A ground-state mean from energy bounds: an Ising model with transverse fields on some sites on a triangle

Each site has a spin ½ with Pauli matrices X, Y, Z, and a string is a product of these. Enclose ⟨O⟩ in any ground state, for
  (a) H = −2Z₁Z₂ − 3Z₁Z₃ − Z₂Z₃ − 2X₂ − 2X₃
    O = Z₁Z₂ + Z₁Z₃ + Z₂Z₃
  (b) H = −3Z₁Z₂ − 3Z₁Z₃ − 3Z₂Z₃ − 2X₂ − 2X₃
    O = Z₁Z₂ + Z₁Z₃ + Z₂Z₃
  (c) H = −2Z₁Z₂ − 2Z₁Z₃ − 2Z₂Z₃ − X₂ − X₃
    O = Z₁Z₂ + Z₁Z₃ + Z₂Z₃

Bounds are rounded outwards (lower ones down, upper ones up). Percentages come from the rounded numbers as printed.

(a) For an upper bound, take these blocks side by side (unnormalized, with Z = 1 on ↑):
  |↓↑⟩ + 4|↓↓⟩ on sites 1 and 3, with ⟨Z₁⟩ = −1, ⟨X₃⟩ = 8/17, ⟨Z₃⟩ = −15/17, ⟨Z₁Z₃⟩ = 15/17
  |↑⟩ + 3|↓⟩ on site 2, with ⟨X₂⟩ = 3/5, ⟨Z₂⟩ = −4/5
A term's mean is the product of its parts' means in the blocks. This gives ⟨H⟩ = −2·(−1)·(−4/5) − 3·(15/17) − (−4/5)·(−15/17) − 2·(3/5) − 2·(8/17) = −603/85 ≤ −7.0941.

If K = H + λO has ⟨K⟩ ≥ L in every state, then in a ground state λ⟨O⟩ is at least L minus the trial energy.

For λ = 1/2, K = −(3/2)Z₁Z₂ − (5/2)Z₁Z₃ − (1/2)Z₂Z₃ − 2X₂ − 2X₃. On any set of mutually anticommuting strings P, Σ⟨P⟩² ≤ 1, because the operator Σ⟨P⟩P has the mean Σ⟨P⟩² and squares to that same number. These inequalities can be added with weights. The weighted sets
  6 × {Z₁Z₂, X₂}
  9 × {Z₁Z₃, X₃}
  2 × {Z₂Z₃, X₂}
add up to 6⟨Z₁Z₂⟩² + 9⟨Z₁Z₃⟩² + 2⟨Z₂Z₃⟩² + 8⟨X₂⟩² + 9⟨X₃⟩² ≤ 17. By Cauchy–Schwarz, with each squared coupling divided by its coefficient in that sum,
  ⟨K⟩² ≤ 17·((9/4)/6 + (25/4)/9 + (1/4)/2 + 4/8 + 4/9) = 1309/36,
so ⟨O⟩ ≥ (−√(1309/36) + 7.0941)/(1/2) ≥ 2.128.

For λ = −1, K = −3Z₁Z₂ − 4Z₁Z₃ − 2Z₂Z₃ − 2X₂ − 2X₃. The weighted sets
  6 × {Z₁Z₂, X₂}
  8 × {Z₁Z₃, X₃}
  3 × {Z₂Z₃, X₂}
  1 × {Z₂Z₃, X₃}
add up to 6⟨Z₁Z₂⟩² + 8⟨Z₁Z₃⟩² + 4⟨Z₂Z₃⟩² + 9⟨X₂⟩² + 9⟨X₃⟩² ≤ 18. By Cauchy–Schwarz,
  ⟨K⟩² ≤ 18·(9/6 + 16/8 + 4/4 + 4/9 + 4/9) = 97,
so ⟨O⟩ ≤ (√97 − 7.0941) ≤ 2.755.

Hence 2.128 ≤ ⟨O⟩ ≤ 2.755, which is 10% of [−3, 3]. Numerically (uncertified) ⟨O⟩ ≈ 2.436.

(b) For an upper bound, take these blocks side by side:
  |↓↑⟩ + 6|↓↓⟩ on sites 1 and 3, with ⟨Z₁⟩ = −1, ⟨X₃⟩ = 12/37, ⟨Z₃⟩ = −35/37, ⟨Z₁Z₃⟩ = 35/37
  |↑⟩ + 6|↓⟩ on site 2, with ⟨X₂⟩ = 12/37, ⟨Z₂⟩ = −35/37
This gives ⟨H⟩ = −3·(−1)·(−35/37) − 3·(35/37) − 3·(−35/37)·(−35/37) − 2·(12/37) − 2·(12/37) ≤ −9.6574.

For λ = 1, K = −2Z₁Z₂ − 2Z₁Z₃ − 2Z₂Z₃ − 2X₂ − 2X₃. The weighted sets
  2 × {Z₁Z₂, X₂}
  2 × {Z₁Z₃, X₃}
  1 × {Z₂Z₃, X₂}
  1 × {Z₂Z₃, X₃}
add up to 2⟨Z₁Z₂⟩² + 2⟨Z₁Z₃⟩² + 2⟨Z₂Z₃⟩² + 3⟨X₂⟩² + 3⟨X₃⟩² ≤ 6. By Cauchy–Schwarz,
  ⟨K⟩² ≤ 6·(4/2 + 4/2 + 4/2 + 4/3 + 4/3) = 52,
so ⟨O⟩ ≥ (−√52 + 9.6574) ≥ 2.446.

For λ = −3, K = −6Z₁Z₂ − 6Z₁Z₃ − 6Z₂Z₃ − 2X₂ − 2X₃. The weighted sets
  2 × {Z₁Z₂, X₂}
  2 × {Z₁Z₃, X₃}
  1 × {Z₂Z₃, X₂}
  1 × {Z₂Z₃, X₃}
add up to 2⟨Z₁Z₂⟩² + 2⟨Z₁Z₃⟩² + 2⟨Z₂Z₃⟩² + 3⟨X₂⟩² + 3⟨X₃⟩² ≤ 6. By Cauchy–Schwarz,
  ⟨K⟩² ≤ 6·(36/2 + 36/2 + 36/2 + 4/3 + 4/3) = 340,
so ⟨O⟩ ≤ (√340 − 9.6574)/3 ≤ 2.928.

Hence 2.446 ≤ ⟨O⟩ ≤ 2.928, which is 8.0% of [−3, 3]. Numerically ⟨O⟩ ≈ 2.781.

(c) For an upper bound, take these blocks side by side:
  |↓↑⟩ + 7|↓↓⟩ on sites 1 and 3, with ⟨Z₁⟩ = −1, ⟨X₃⟩ = 7/25, ⟨Z₃⟩ = −24/25, ⟨Z₁Z₃⟩ = 24/25
  |↑⟩ + 7|↓⟩ on site 2, with ⟨X₂⟩ = 7/25, ⟨Z₂⟩ = −24/25
This gives ⟨H⟩ = −2·(−1)·(−24/25) − 2·(24/25) − 2·(−24/25)·(−24/25) − 7/25 − 7/25 = −6.2432.

For λ = 1, K = −Z₁Z₂ − Z₁Z₃ − Z₂Z₃ − X₂ − X₃. The weighted sets
  2 × {Z₁Z₂, X₂}
  2 × {Z₁Z₃, X₃}
  1 × {Z₂Z₃, X₂}
  1 × {Z₂Z₃, X₃}
add up to 2⟨Z₁Z₂⟩² + 2⟨Z₁Z₃⟩² + 2⟨Z₂Z₃⟩² + 3⟨X₂⟩² + 3⟨X₃⟩² ≤ 6. By Cauchy–Schwarz,
  ⟨K⟩² ≤ 6·(1/2 + 1/2 + 1/2 + 1/3 + 1/3) = 13,
so ⟨O⟩ ≥ (−√13 + 6.2432) ≥ 2.637.

For λ = −2, K = −4Z₁Z₂ − 4Z₁Z₃ − 4Z₂Z₃ − X₂ − X₃. The weighted sets
  2 × {Z₁Z₂, X₂}
  2 × {Z₁Z₃, X₃}
  1 × {Z₂Z₃, X₂}
  1 × {Z₂Z₃, X₃}
add up to 2⟨Z₁Z₂⟩² + 2⟨Z₁Z₃⟩² + 2⟨Z₂Z₃⟩² + 3⟨X₂⟩² + 3⟨X₃⟩² ≤ 6. By Cauchy–Schwarz,
  ⟨K⟩² ≤ 6·(16/2 + 16/2 + 16/2 + 1/3 + 1/3) = 148,
so ⟨O⟩ ≤ (√148 − 6.2432)/2 ≤ 2.962.

Hence 2.637 ≤ ⟨O⟩ ≤ 2.962, which is 5.4% of [−3, 3]. Numerically ⟨O⟩ ≈ 2.876.